A band-filling lower bound for the Hubbard model on a two-dimensional net with 8-rings and two sites per cell at n = 3/4

Spin-½ electrons move on an infinite two-dimensional lattice with sites A and B in each cell. Each cell's bonds, with the far end's cell offset in brackets, are of two types:
  α: A–B
  β: A–A(0,1), B–B(1,1)
Each site has three bonds.

  H = −Σ_bonds t T_ij + Σ_sites U d_i,

with T_ij = Σ_σ (c†_iσ c_jσ + h.c.), n_i = n_i↑ + n_i↓ and d_i = n_i↑ n_i↓. Here t = 1 and U = 10. There are n = 3/4 electrons per site, or 3/2 per cell, and e is the ground-state energy per site. How well does Pauli's principle for the Hubbard operators bound e?

Bounds are rounded outwards (lower ones down, upper ones up). Gaps and percentages come from the printed numbers.

All sites are equivalent, so a ground state averaged over lattice symmetries and spin rotations has ⟨n_iσ⟩ = 3/8. Split c_σ into ξ_σ = c_σ(1 − n_−σ) and η_σ = c_σ n_−σ. Their mean anticommutators are 5/8 and 3/8, with no cross term. On a site Σ_σ η†η = 2d and ξ†η = 0, so for any μ and λ, H − μN is a quadratic form in (ξ, η). Each level ε of the hopping matrix gives it the block [[ε − μ, ε − λ], [ε − λ, ε − μ + 5]]. Since 0 ≤ A†A ≤ {A, A†} for any sum A of these operators, the matching block of occupations lies between 0 and diag(5/8, 3/8). Its least energy f is the sum of the negative eigenvalues of that diagonal matrix times the form's block. They solve E² − τE + D = 0, with τ the product's trace and D its determinant. With both spins,
  e ≥ 0.75μ + 2 avg f(ε),
where avg is the mean over the levels.

At wave vector k the levels solve ε² + (2 cos k₂ + 2 cos(k₁ + k₂))ε − 1 + 2 cos k₁ + 2 cos(k₁ + 2k₂) = 0. Let w sum the products of t over the walks of j steps from A to each site. By j:
    1: 1 on A(0,−1), B, A(0,1). Σw² = 3.
    2: 3 on A; 1 on B(−1,−1), A(0,−2), B(0,−1), B(0,1), A(0,2), B(1,1). Σw² = 15.
    3: 5 on A(0,−1), B, A(0,1); 1 on B(−2,−2), B(−1,−2), A(−1,−1), B(−1,0), A(0,−3), B(0,−2), B(0,2), A(0,3), B(1,0), A(1,1), B(1,2), B(2,2). Σw² = 87.
    4: 15 on A; 7 on 6 sites; 2 on 4 sites; 1 on 16 sites. Σw² = 551.
    5: 29 on 3 sites; 11 on A(−1,−1), A(1,1); 10 on 4 sites; 9 on 6 sites; 3 on 4 sites; 2 on 4 sites; 1 on 20 sites. Σw² = 3723.
    6: 87 on A; 49 on 4 sites; 47 on A(0,−2), A(0,2); 24 on 4 sites; 13 on 10 sites; 11 on 6 sites; 4 on 4 sites; 3 on 4 sites; 2 on 4 sites; 1 on 24 sites. Σw² = 26451.
The moment M_j = avg ε^j is (−1)^j w at the start, and M_2j = Σw². So M_2 = 3, M_4 = 15, M_6 = 87 and M_8 = 551, and odd ones vanish.

A site's |t| add up to 3, so x = ε/3 lies in [−1, 1], and any polynomial p(x) ≤ f there gives a bound. It suffices that p ≤ 0, p ≤ τ and p² − τp + D ≥ 0, which exact root isolation confirms. The mean of x^j is M_j/3^j.
  μ = 0.3, λ = −1.2: τ = ε + 1.575, D = 0.46875ε − 171/256, p = −0.889x² + 1.122x − 0.355, and 0.225 + 2(−0.355 − 0.889 × 1/3) gives e ≥ −1.0777.
  μ = 0.2, λ = −1.2: τ = ε + 1.675, D = 0.515625ε − 0.5625, p = 0.222x⁴ + 0.088x³ − 1.064x² + 1.039x − 0.29, and 0.15 + 2(−0.29 − 1.064 × 1/3 + 0.222 × 5/27) gives e ≥ −1.0572.
For the last, with each entry rounded from its exact value:
ε | τ | D | roots | f | p
−3 | −1.325 | −2.109 | −2.259, 0.934 | −2.259 | −2.259
−2.25 | −0.575 | −1.723 | −1.631, 1.056 | −1.631 | −1.635
−1.5 | 0.175 | −1.336 | −1.072, 1.247 | −1.072 | −1.073
−0.75 | 0.925 | −0.949 | −0.616, 1.541 | −0.616 | −0.617
0 | 1.675 | −0.563 | −0.287, 1.962 | −0.287 | −0.290
0.75 | 2.425 | −0.176 | −0.070, 2.495 | −0.070 | −0.095
1.5 | 3.175 | 0.211 | 0.068, 3.107 | 0 | −0.012
2.25 | 3.925 | 0.598 | 0.159, 3.766 | 0 | −0.002
3 | 4.675 | 0.984 | 0.221, 4.454 | 0 | −0.005

Upper bounds come from trial states. Uncorrelated sites, filled at random so as to minimize just the on-site terms, have energy 0. A Hartree–Fock state in a doubled cell (local spins up to 0.46, a net spin of 0.12 per site, densities that differ by up to 0.45 on equivalent sites) gives e ≤ −0.5740. Separate strips holding 8/9 of the bonds, in matrix-product states of bond dimension 120, give e ≤ −0.7105. A gap is the distance from a lower bound to −0.7105, relative to the energy 0.7105 gained over the uncorrelated sites.

Higher degrees use longer walks:
highest degree allowed | μ | λ | lower bound | gap | seconds
2 | 0.3 | −1.2 | −1.0777 | 52% | 0.2
4 | 0.2 | −1.2 | −1.0572 | 49% | 0.2
6 | 0.1 | −1.1 | −1.0549 | 48% | 0.2
8 | 0.16 | −1.12 | −1.0472 | 47% | 0.2
12 | 0.13 | −1.1 | −1.0424 | 47% | 0.3
16 | 0.11 | −1.1 | −1.0408 | 46% | 0.3
24 | 0.12 | −1.09 | −1.0391 | 46% | 0.6

Bounding the two parts of H separately gives −1.4290 for the free band (at degree 24) and 0 for the on-site term, a gap of 101%. The table's last row closes 54% of that. With λ = μ, so that no multiple of ξ†η = 0 is added to H − μ Σ c†c, degree 24 gives −1.1910 in place of −1.0391.

Anderson's bound instead spreads one cell of H − μN over equivalent terms of an operator h on the sites B00 A10 A11 B11 A12 B22, numbered from 1, and takes its lowest level over all particle numbers. Sites are named by position, so B10 is site B of cell (1,0). The best weights, at μ = 1.38, round to
  h = −T_34 − 2(T_14 + T_23 + T_35 + T_46)/4 + 5.89(d_1 + d_2 + d_5 + d_6)/4 + 14.11(d_3 + d_4)/2 − (n_1 + n_2 + n_5 + n_6)/4 − 1.76(n_3 + n_4)/2.
With 0, 1, 2, … electrons the lowest levels are about 0.00, −2.14, −3.29, −3.70, −4.037, −4.037, −3.93, −2.80, −1.69, −0.19, 1.40, 7.22, 14.48. The proved minimum gives e ≥ [−4.0375 + 1.38 × 1.5]/2 ≥ −0.9838. A separate certificate, not shown, has less rounded coefficients, and its own minimum over all particle numbers gives −0.9837.
Below, n varies, and new upper bounds are from mean-field states.
n | separate parts | degree 24 | cluster | upper bound
1/4 | −0.6288 | −0.6204 | −0.6988 | −0.5613
1/2 | −1.1272 | −1.0320 | −1.0538 | −0.7597
3/4 | −1.4290 | −1.0391 | −0.9837 | −0.7105
1 | −1.5261 | −0.5152 | −0.4479 | −0.2940
The cluster beats the degree-24 bound at n = 3/4 and 1.

Result: −0.9837 ≤ e ≤ −0.7105, a gap of 38%. The lower bound comes from the separate certificate for the cluster. The best mean-field energy found, −0.5740, is too high by 0.1365 to 0.4097.